Forces and potentials from energy bounds for ¹Σ⁺ and ³Σ⁺ in LiHeH₂⁵⁺ (line with spacings R, 2R/3 and R, R = 1.25 bohr)

Two electrons move in the continuum around fixed nuclei: Li, H(1), H(2) and He lie on a line in that order, with spacings R, 2R/3 and R, where R = 1.25. In atomic units Ĥ = h₁ + h₂ + 1/r₁₂, with h = −∇²/2 − 3/r_Li − 1/r_H(1) − 1/r_H(2) − 2/r_He. Energies omit the nuclear repulsion, 1/0.8333 + 2/1.25 + 3/1.25 + 2/2.0833 + 3/2.0833 + 6/3.3333 ≈ 9.400. The point group is C∞v, of whose rotations about the z axis only multiples of 45° are used to sort the states. In each of the sectors ¹Σ⁺ (totally symmetric) and ³Σ⁺, the levels are E₀ ≤ E₁ ≤ …, with each multiplet counted once. What does an enclosure of E₀ prove about the exact state?

Bounds are rounded outwards (lower ones and ρ down, upper ones up), and the factor 2λ + 2c − s is rounded up. Relative widths come from the printed numbers.

Certified lower bounds on the levels of h include −6.424 (1σ), −4.575 (2σ), −3.922 (3σ) and −2.580 (4σ). Their sums bound the levels of Ĥ, as the repulsion is positive. Bazley's projection, 1/r₁₂ ≥ (Q r₁₂ Q)⁻¹ with Q spanned by the pairs of 24 orbitals, restores part of it:

sector | some low configurations without repulsion | Bazley's E₀ ≥ | Bazley's E₁ ≥
¹Σ⁺ | (1σ)² −12.848, 1σ 2σ −10.999, 1σ 3σ −10.346 | −11.343 | −10.524
³Σ⁺ | 1σ 2σ −10.999, 1σ 3σ −10.346, 1σ 4σ −9.004 | −10.558 | −9.824

A normalized ψ of K correlated Gaussians has λ = ⟨Ĥ⟩ and r = (Ĥ − λ)ψ. Even with half its kinetic energy, h is certified to stay above −13. So with T the electrons' kinetic energy and any s > 0, Ĥ + c ≥ (T + s)/2 for c = 26 + s/2. Given ρ ≤ E₁ and μ ≥ ⟨r|(Ĥ + c)⁻¹|r⟩, the weighted Temple inequality bounds λ − E₀ by ε = μ(ρ + c)/(ρ − λ). Where Bazley's bound on E₀ is closer, ε is the distance to that. The part χ of ψ orthogonal to the exact state lies above ρ and has ⟨χ|Ĥ − E₀|χ⟩ ≤ ε, so ‖χ‖² ≤ b = ε/(ρ − λ) and ⟨χ|T|χ⟩ ≤ τ = 2ε + (2λ + 2c − s)b. By hydrogen's inequality ⟨χ|1/r|χ⟩ ≤ ‖χ‖‖∇χ‖, its 1/r₁₂ is at most √(bτ), and its Σ1/r over both electrons twice that. For an operator A ≥ 0, √⟨A⟩ obeys the triangle inequality, so the exact mean lies between the two values (√⟨ψ|A|ψ⟩ ± √⟨χ|A|χ⟩)², once the larger is divided by 1 − b. Each step is rounded outwards, with μ covering the rounding of λ, and each ± has one more unit in its last digit for the rounding of the root before it.

¹Σ⁺ has ρ = −10.524, s = 5 and c = 28.5. Some smaller bases give:

K | λ | μ | ε | b | τ | √(T in ψ) ± √τ | exact T
64 | −11.1980 | 0.000493 | 0.0132 | 0.0196 | 0.607 | 2.620 ± 0.781 | [3.3, 11.8]
128 | −11.19825 | 4.10×10⁻⁵ | 0.00110 | 0.00164 | 0.0508 | 2.620 ± 0.227 | [5.7, 8.2]

At K = 256 (63 s), λ = −11.198270 and μ = 3.89×10⁻⁶. Rounding up, ε = 0.000104, b = 0.000104/0.674270 = 0.000155, τ = 2·0.000104 + 29.61·0.000155 = 0.00480 and √(bτ) = 0.000863.

A | mean in ψ | its root ± √(bound in χ) | exact mean | relative width
T | 6.86229 | 2.6196 ± 0.0694 | [6.50, 7.24] | 11%
1/r₁₂ | 1.43670 | 1.1986 ± 0.0295 | [1.36, 1.51] | 10%
Σ1/r_Li | 5.07209 | 2.2521 ± 0.0417 | [4.88, 5.27] | 7.7%
Σ1/r_H(1) | 1.85843 | 1.3632 ± 0.0417 | [1.74, 1.98] | 13%
Σ1/r_H(2) | 1.11007 | 1.0536 ± 0.0417 | [1.02, 1.20] | 16%
Σ1/r_He | 0.65624 | 0.8101 ± 0.0417 | [0.59, 0.73] | 21%

³Σ⁺ has ρ = −9.824, s = 5 and c = 28.5. Some smaller bases give:

K | λ | μ | ε | b | τ | √(T in ψ) ± √τ | exact T
32 | −10.547 | 0.00728 | 0.011 | 0.0153 | 0.495 | 2.478 ± 0.705 | [3.1, 10.3]
64 | −10.5505 | 0.00103 | 0.0075 | 0.0104 | 0.337 | 2.478 ± 0.582 | [3.5, 9.5]
128 | −10.55089 | 9.74×10⁻⁵ | 0.00251 | 0.00346 | 0.112 | 2.478 ± 0.336 | [4.5, 8.0]

At K = 256 (59 s), λ = −10.550933 and μ = 8.99×10⁻⁶. Rounding up, ε = 0.000231, b = 0.000231/0.726933 = 0.000318, τ = 2·0.000231 + 30.90·0.000318 = 0.0103 and √(bτ) = 0.00181.

A | mean in ψ | its root ± √(bound in χ) | exact mean | relative width
T | 6.1407 | 2.478 ± 0.103 | [5.6, 6.7] | 18%
1/r₁₂ | 0.41002 | 0.6403 ± 0.0427 | [0.35, 0.47] | 29%
Σ1/r_Li | 3.38301 | 1.8393 ± 0.0603 | [3.16, 3.61] | 13%
Σ1/r_H(1) | 1.66955 | 1.2921 ± 0.0603 | [1.51, 1.83] | 19%
Σ1/r_H(2) | 1.72619 | 1.3138 ± 0.0603 | [1.57, 1.89] | 19%
Σ1/r_He | 1.77844 | 1.3336 ± 0.0603 | [1.62, 1.95] | 19%

The total energy E is E₀ ∈ [λ − ε, λ] plus the centres' own 9.4. The virial theorem gives the force on a uniform stretch, −R dE/dR = E + ⟨T⟩:

state | E | E + ⟨T⟩ | dE/dR | the frame tends to
¹Σ⁺ | [−1.7984, −1.7982] | [4.7016, 5.4418] | [−4.36, −3.76] | expand
³Σ⁺ | [−1.1512, −1.1509] | [4.4488, 5.5491] | [−4.44, −3.55] | expand

The exact means are ordered (with overlapping ones in braces) as follows.
T: {³Σ⁺, ¹Σ⁺}
1/r₁₂: ³Σ⁺ < ¹Σ⁺
Σ1/r_Li: ³Σ⁺ < ¹Σ⁺
Σ1/r_H(1): {³Σ⁺, ¹Σ⁺}
Σ1/r_H(2): ¹Σ⁺ < ³Σ⁺
Σ1/r_He: ¹Σ⁺ < ³Σ⁺